TM gap above band 6 of a hexagonal photonic crystal of round rods, with plane group p6

Light in the plane of an infinite crystal obeys −∇²E = (2πν)² εE, for the field perpendicular to the plane, where ν is 1 over the vacuum wavelength. The cell is spanned by two unit vectors 120° apart. With centres in fractional coordinates, ε = 12 in discs of radius 0.09 centred at (0.15, 0.65), (0.35, 1/2), (1/2, 0.15), (1/2, 0.85), (0.65, 1/2) and (0.85, 0.35); and ε = 2 elsewhere. Bound max ν₆(k) and min ν₇(k) over the Brillouin zone.

Bounds, including that on |k|, are rounded outwards (lower ones down, upper ones up). So are the percentages that bound gap/midgap, which come from the printed bounds on ν.

Wave vectors are listed in the reciprocal basis, so exp(2πi G·r) is periodic for integers G = (h, j), and |G|² = (4/3)[h² + hj + j²]. The discs fill f = 6×π×0.09²/(√3/2) ≈ 0.1763 of the cell. So ε has mean 3.763 and Fourier coefficients 10 × f F S, where F = 2J₁(x)/x at x = 2π|G| × radius, and S is the mean of exp(−2πi G·r) over the centres. These are the first few, with each entry calculated from unrounded values:

G | G² | x | F | S | coefficient
(1, 0) | 4/3 | 0.65 | 0.948 | −0.333 | −0.557
(1, 1) | 4 | 1.13 | 0.848 | 0.103 | 0.154
(2, 0) | 16/3 | 1.31 | 0.801 | 0.127 | 0.180
(1, 2) | 28/3 | 1.73 | 0.671 | −0.410 | −0.485
(2, 1) | 28/3 | 1.73 | 0.671 | 0.616 | 0.728
(3, 0) | 12 | 1.96 | 0.591 | −0.333 | −0.347
(2, 2) | 16 | 2.26 | 0.483 | −0.476 | −0.405

Write [g] for a function's matrix in the kept plane waves. Ritz's method, with [ε], gives upper bounds. By Cauchy–Schwarz, multiplication by a positive g is at least the operator that is [1/g]⁻¹ on those waves and 0 on the rest. Apply that to g = c − ε, with a constant c > 12. The omitted waves then decouple and see ε = c. So replacing [ε] by c − [1/g]⁻¹ gives lower bounds, so long as each omitted wave has |k + G|² ≥ cν².

Symmetry and time reversal leave 1/6 of the zone, a triangle with corners Γ = (0, 0), K′ = (2/3, −1/3) and K = (1/3, 1/3). There |k| ≤ 0.667, so c = (least omitted |G| − 0.667)²/0.8², rounded down, serves up to ν = 0.8. Where a coarse search puts the edges:

waves | next G² | c | ν₆ at (1/3, 1/12) | ν₇ at Γ | time
13 | 16/3 | 4.21 | ≤ 0.719, no lower bound | ≤ 0.707, no lower bound | 3 ms
43 | 52/3 | 19.1 | [0.601, 0.652] | [0.673, 0.701] | 8 ms
121 | 48 | 61.2 | [0.6369, 0.6412] | [0.6931, 0.6948] | 27 ms
349 | 388/3 | 179 | [0.63990, 0.64071] | [0.69422, 0.69456] | 0.3 s

With 349 waves, the symmetry points and corners have:

k | vacuum ν² | ν₆ | ν₇
Γ | 0, 4/3 (×6) | [0.602, 0.604] | [0.694, 0.695]
M = (1/2, 0) | 1/3 (×2), 1 (×2), 7/3 (×4) | [0.638, 0.639] | [0.749, 0.751]
K′ | 4/9 (×3), 16/9 (×3), 28/9 (×6) | [0.622, 0.624] | [0.747, 0.748]

The quadratic form is convex in k. So on a triangle, the top Ritz value in the centre's six lowest states is greatest at a corner, and bounds ν₆ from above. Five triangles give ν₆ ≤ 0.6622:

corners | its ν there
Γ, (1/3, −1/6), (1/6, 1/6) | 0.6265, 0.6505, 0.6510
(1/6, 1/6), (1/3, −1/6), (1/3, 1/12) | 0.6430, 0.6505, 0.6472
(1/6, 1/6), (1/3, 1/12), K | 0.6464, 0.6455, 0.6446
(1/3, −1/6), (1/2, 0), K | 0.6556, 0.6473, 0.6622
(1/3, −1/6), K′, (1/2, 0) | 0.6526, 0.6413, 0.6599

For ν₇, take the lower-bound form, replace it by its tangent in k at the centre, and add a large penalty, of rank six, on its own six lowest states there. The least eigenvalue is then at most ν₇², and concave in k, so it's least at a corner. Five triangles give ν₇ ≥ 0.6748:

corners | its ν there
Γ, (1/6, −1/12), (1/6, 1/6) | 0.6748, 0.7032, 0.7218
(1/6, −1/12), (1/3, −1/6), (1/6, 1/6) | 0.7072, 0.7307, 0.7167
(1/6, 1/6), (1/3, −1/6), K | 0.7362, 0.6923, 0.7065
(1/3, −1/6), (1/2, 0), K | 0.6954, 0.7466, 0.7058
(1/3, −1/6), K′, (1/2, 0) | 0.7275, 0.7337, 0.7314

Now bisect the worst cell repeatedly, each half keeping its parent's bound if that is better.

triangles | max ν₆ ≤ | min ν₇ ≥ | gap/midgap ≥ | time
1 + 1 | 0.7045 | 0.6259 | not proved | 0.1 s
5 + 5 | 0.6622 | 0.6748 | 1.8% | 0.6 s
20 + 20 | 0.6471 | 0.6942 | 7.0% | 2.4 s
80 + 20 | 0.6422 | 0.6942 | 7.7% | 4.3 s
240 + 20 | 0.6418 | 0.6942 | 7.8% | 8.3 s

So 0.6418 < ν < 0.6942 has no TM mode. Conversely ν₆ ≥ 0.6408 at (7/24, 1/6) and ν₇ ≤ 0.69456 at Γ, which encloses both edges and limits the ratio to 8.1%. Before rounding, the cutoff's uncertainty in those two levels makes up 94% of the enclosures' combined width. Those two Ritz states hold 85% and 23% of their electric energy where ε = 12.

TE modes fill this gap: band 4 runs from below 0.621 at M = (1/2, 0) to above 0.777 at K′.

With 151 waves and other sizes:

radius | max ν₆ | min ν₇
0.075 | [0.689, 0.699] | [0.711, 0.714]
0.085 | [0.651, 0.660] | [0.698, 0.701]
0.095 | [0.620, 0.629] | [0.686, 0.689]
0.105 | [0.594, 0.602] | [0.672, 0.676]

Raising ε anywhere lowers every frequency, so 0.66 < ν < 0.686 stays free of TM modes even if each radius errs independently by up to 0.005.